An SU(N) antiferromagnet on a strip of three triangles

Each site has one of N colours A, B, …, and Pᵢⱼ swaps two sites. Enclose the lowest eigenvalue E₀ of
  (a) H = 4P₁₂ + 3P₁₃ + 3P₂₃ + 3P₂₄ + 3P₃₄ + 3P₃₅ + 4P₄₅, with N = 3
  (b) H = 4P₁₂ + 3P₁₃ + 4P₂₃ + 3P₂₄ + 4P₃₄ + P₃₅ + 4P₄₅, with N = 4
  (c) H = 3P₁₂ + 3P₁₃ + 3P₂₃ + P₂₄ + 3P₃₄ + 3P₃₅ + 3P₄₅, with N = 3
  (d) H = P₁₂ + P₁₃ + 3P₂₃ + 2P₂₄ + 3P₃₄ + P₃₅ + P₄₅, with N = 3

Bounds are rounded outwards (lower ones down, upper ones up). Percentages come from the rounded numbers as printed.

(a) Each swap is ±1, so E₀ ≥ −23. A group of sites is classified by Young diagrams of at most N rows, written by their row lengths. The sum of the swaps of a new site with the group equals the content of the new box, its column minus its row (Jucys and Murphy). Too few colours forbid the lowest contents. The swaps of two new sites with a group add up to their two contents minus their own swap, which must be 1 if their boxes share a row and −1 if they share a column. Split H into the left sides of
  (3/2)(P₁₂ + P₁₃ + P₂₄ + P₃₄) ≥ −3: adding 1 and 4 to {2, 3} gives at least 1 − 2 − 1 from (1, 1), −1 + 0 − 1 from (2)
  (3/2)(P₂₃ + P₂₄ + P₃₅ + P₄₅) ≥ −3: adding 2 and 5 to {3, 4} gives at least 1 − 2 − 1 from (1, 1), −1 + 0 − 1 from (2)
  (3/2)(P₁₃ + P₂₃ + P₃₄ + P₃₅) ≥ −3: site 3's box has content at least 1 − N = −2
  (5/2)P₁₂ + (5/2)P₄₅ ≥ −5
The shared terms add up: 5/2 + 3/2 = 4 for P₁₂, P₄₅; 3/2 + 3/2 = 3 for P₁₃, P₂₄, P₃₄, P₂₃, P₃₅. So E₀ ≥ −14.

For an upper bound, take the antisymmetric states of colours ABC on sites 1, 2 and 3; AB on sites 4 and 5. A swap is −1 within a group, and between groups its mean is the chance that the two colours agree. So ⟨H⟩ = 4·(−1) + 3·(−1) + 3·(−1) + 3·(1/3) + 3·(1/3) + 3·(1/3) + 4·(−1) = −11.

Hence −14 ≤ E₀ ≤ −11, a gap of 16% of the trial energy's depth below the spectrum's mean (at 23/3). Numerically (uncertified) E₀ ≈ −13.0000, so the upper bound has 67% of the slack.

(b) Each swap is ±1, so E₀ ≥ −23. Split H into the left sides of
  2(P₁₂ + P₁₃ + P₂₄ + P₃₄) ≥ −8: adding 1 and 4 to {2, 3} gives at least −2 − 3 + 1 from (1, 1), −1 + 0 − 1 from (2)
  P₁₃ + P₂₃ + P₃₄ + P₃₅ ≥ −3: site 3's box has content at least −3
  2P₁₂ + 3P₂₃ + P₂₄ + P₃₄ + 4P₄₅ ≥ −11
Here 2 + 2 = 4 for P₁₂; 3 + 1 = 4 for P₂₃; 1 + 2 = 3 for P₂₄; 1 + 2 + 1 = 4 for P₃₄; 2 + 1 = 3 for P₁₃. So E₀ ≥ −22.

For an upper bound, take the antisymmetric states of colours ABCD on sites 1, 2, 3 and 4; A on site 5. So ⟨H⟩ = 4·(−1) + 3·(−1) + 4·(−1) + 3·(−1) + 4·(−1) + 1/4 + 4·(1/4) = −67/4 = −16.75.

Hence −22 ≤ E₀ ≤ −16.75, a gap of 23% of the trial energy's depth below the spectrum's mean (at 23/4). Numerically E₀ ≈ −18.9909, so the lower bound has 57% of the slack.

(c) Each swap is ±1, so E₀ ≥ −19. Split H into the left sides of
  (1/2)(P₁₂ + P₁₃ + P₂₄ + P₃₄) ≥ −1: adding 1 and 4 to {2, 3} gives at least 1 − 2 − 1 from (1, 1), −1 + 0 − 1 from (2)
  (1/2)(P₂₃ + P₂₄ + P₃₅ + P₄₅) ≥ −1: adding 2 and 5 to {3, 4} gives at least 1 − 2 − 1 from (1, 1), −1 + 0 − 1 from (2)
  (5/2)(P₁₃ + P₂₃ + P₃₄ + P₃₅) ≥ −5: site 3's box has content at least −2
  (5/2)P₁₂ + (5/2)P₄₅ ≥ −5
Here 5/2 + 1/2 = 3 for P₁₂, P₄₅; 1/2 + 5/2 = 3 for P₁₃, P₃₄, P₂₃, P₃₅; 1/2 + 1/2 = 1 for P₂₄. So E₀ ≥ −12.

For an upper bound, take the antisymmetric states of colours ABC on sites 1, 2 and 3; AB on sites 4 and 5. So ⟨H⟩ = 3·(−1) + 3·(−1) + 3·(−1) + 1/3 + 3·(1/3) + 3·(1/3) + 3·(−1) = −29/3 ≤ −9.6666.

Hence −12 ≤ E₀ ≤ −9.6666, a gap of 15% of the trial energy's depth below the spectrum's mean (at 19/3). Numerically E₀ ≈ −11.5678, so the upper bound has 81% of the slack.

(d) Each swap is ±1, so E₀ ≥ −12. Split H into the left sides of
  P₁₂ + P₂₃ + P₂₄ ≥ −2: site 2's box has content at least −2
  P₁₃ + P₂₃ + P₃₄ ≥ −2: site 3's box has content at least −2
  P₂₃ + P₃₄ + P₃₅ ≥ −2: site 3's box has content at least −2
  P₂₄ + P₃₄ + P₄₅ ≥ −2: site 4's box has content at least −2
Here 1 + 1 + 1 = 3 for P₂₃, P₃₄; 1 + 1 = 2 for P₂₄. So E₀ ≥ −8.

For an upper bound, take the antisymmetric states of colours A on site 1; ABC on sites 2, 3 and 4; B on site 5. So ⟨H⟩ = 1/3 + 1/3 + 3·(−1) + 2·(−1) + 3·(−1) + 1/3 + 1/3 = −20/3 ≤ −6.6666.

Hence −8 ≤ E₀ ≤ −6.6666, a gap of 13% of the trial energy's depth below the spectrum's mean (at 4). Numerically E₀ ≈ −7.2361, so the lower bound has 57% of the slack.